Ground-state bootstrap of four planar rotors with cosine coupling

The angles φⱼ have period 2π, and nⱼ = −i ∂/∂φⱼ has no cut-off. H = n₁² + n₂² + 2n₃² + n₄² + V, with
  V = 2 cos φ₄ + 2 cos(φ₁ + φ₄) + 4 cos(φ₂ − φ₄) − 2 cos(φ₃ − φ₄).
Bound the ground energy E₀ on both sides.

Bounds, including derived ones, are rounded outwards (lower ones down, upper ones up). Gaps and growth factors come from the printed numbers.

The ground state is invariant under (φ₁, φ₂, φ₃, φ₄) → (−φ₁, −φ₂, −φ₃, −φ₄). For an angle θ, write i[H, θ] = 2κm with [θ, m] = i, and V′ = i[m, V]. The stationarity of m sin tθ is the recursion 2κt⟨m cos tθ m⟩ = ⟨V′ sin tθ⟩ − ½κt³⟨cos tθ⟩. For instance, at t = 1:
  θ = φ₁ + φ₄: κ = 2, m = 0.5n₁ + 0.5n₄, V′ = −sin φ₄ − 2 sin(φ₁ + φ₄) + 2 sin(φ₂ − φ₄) − sin(φ₃ − φ₄)
    ⟨m cos θ m⟩ = −0.25 − 0.125⟨cos φ₁⟩ − 0.25⟨cos(φ₁ + φ₂)⟩ + 0.125⟨cos(φ₁ + φ₃)⟩ − 0.25⟨cos(φ₁ + φ₄)⟩ + 0.125⟨cos(φ₁ + 2φ₄)⟩ + 0.25⟨cos(2φ₁ + 2φ₄)⟩ − 0.125⟨cos(φ₁ − φ₃ + 2φ₄)⟩ + 0.25⟨cos(φ₁ − φ₂ + 2φ₄)⟩
  θ = φ₂ − φ₄: κ = 2, m = 0.5n₂ − 0.5n₄, V′ = sin φ₄ + sin(φ₁ + φ₄) − 4 sin(φ₂ − φ₄) + sin(φ₃ − φ₄)
    ⟨m cos θ m⟩ = −0.5 − 0.125⟨cos φ₂⟩ − 0.125⟨cos(φ₁ + φ₂)⟩ − 0.25⟨cos(φ₂ − φ₄)⟩ + 0.125⟨cos(φ₂ − φ₃)⟩ + 0.125⟨cos(φ₂ − 2φ₄)⟩ + 0.125⟨cos(φ₁ − φ₂ + 2φ₄)⟩ + 0.5⟨cos(2φ₂ − 2φ₄)⟩ − 0.125⟨cos(φ₂ + φ₃ − 2φ₄)⟩

For a real periodic F, H is the local energy ε = (H exp F)/exp F plus a positive form in the operators ∂ⱼ − ∂ⱼF. Take
  F = −0.3 cos φ₄ − 0.4 cos(φ₁ + φ₄) − 0.7 cos(φ₂ − φ₄) + 0.3 cos(φ₃ − φ₄)
  ∂₁F = 0.4 sin(φ₁ + φ₄)
  ∂₂F = 0.7 sin(φ₂ − φ₄)
  ∂₃F = −0.3 sin(φ₃ − φ₄)
  ∂₄F = 0.3 sin φ₄ + 0.4 sin(φ₁ + φ₄) − 0.7 sin(φ₂ − φ₄) + 0.3 sin(φ₃ − φ₄)
  ε = −0.83 − 0.12 cos φ₁ − 0.21 cos φ₂ + 0.09 cos φ₃ + 1.7 cos φ₄ − 0.28 cos(φ₁ + φ₂) + 0.12 cos(φ₁ + φ₃) + 1.2 cos(φ₁ + φ₄) + 2.6 cos(φ₂ − φ₄) + 0.21 cos(φ₂ − φ₃) − 1.1 cos(φ₃ − φ₄) + 0.045 cos 2φ₄ + 0.12 cos(φ₁ + 2φ₄) + 0.21 cos(φ₂ − 2φ₄) − 0.09 cos(φ₃ − 2φ₄) + 0.16 cos(2φ₁ + 2φ₄) − 0.12 cos(φ₁ − φ₃ + 2φ₄) + 0.28 cos(φ₁ − φ₂ + 2φ₄) + 0.49 cos(2φ₂ − 2φ₄) − 0.21 cos(φ₂ + φ₃ − 2φ₄) + 0.135 cos(2φ₃ − 2φ₄)
A sum of squares proves ε ≥ −6.8, so E₀ ≥ −6.8.

At level L, an operator O combines products of up to L of V's exponentials, and of up to L − 1 with one nⱼ. Every state has ⟨O†O⟩ ≥ 0, and the ground state is stationary and has ⟨O†[H, O]⟩ ≥ 0 too. The least and greatest ⟨H⟩ that they allow bound E₀, by exactly checked semidefinite duals. The gap is from the lower bound to the best trial energy, relative to the energy gained from V, −E₀ ≈ 4.94.

L | operators | lower, from ⟨O†O⟩ alone | lower | upper | gap | seconds
1 | 13 | −5.60 | −5.42 | none | 0.098 | 0.2
2 | 77 | −5.004 | −4.959 | −2.77 | 0.0045 | 46

Trial states give E₀ ≤ −4.55 (a product state) and E₀ ≤ −4.937 (all |nⱼ| ≤ 6). With constraints left out at level 2:

restriction | lower | distance from the best trial energy grows by
⟨O†[H, O]⟩ ≥ 0 only at level 1, stationarity kept | −5.000 | ×2.9
no new operator uses φ₂ − φ₄ | −5.09 | ×7.0
no new operator uses φ₃ − φ₄ | −5.09 | ×7.0

The constraints bound other means too. The last two columns are uncertified.

mean of | certified at level 2, with ⟨H⟩ ≤ the trial energy | an optimum of ⟨O†O⟩ ≥ 0 at level 1 | product state
cos(φ₁ + φ₄) | [−0.689, −0.638] | −0.69 | −0.63
cos(φ₂ − φ₄) | [−0.767, −0.749] | −0.77 | −0.71
cos(φ₃ − φ₄) | [0.505, 0.596] | 0.61 | 0.51
cos φ₄ | [−0.812, −0.786] | −0.81 | −0.87

O = −sin φ₄ + 0.3 sin(φ₁ + φ₄) − 0.3 sin(φ₂ − φ₄) + 0.1 sin(φ₃ − φ₄) has zero mean, ⟨O[H, O]⟩ ≤ 0.323 and ⟨O²⟩ ≥ 0.213, so E₁ − E₀ ≤ 1.517 (diagonalization gives 0.921). Second-order perturbation theory gives −7.67, which is provably too low. The harmonic approximation min V + ½Σω, with min V ≈ −10 and ω ≈ 0.99, 2.23, 2.83, 5.10, gives −4.425, which is provably too high.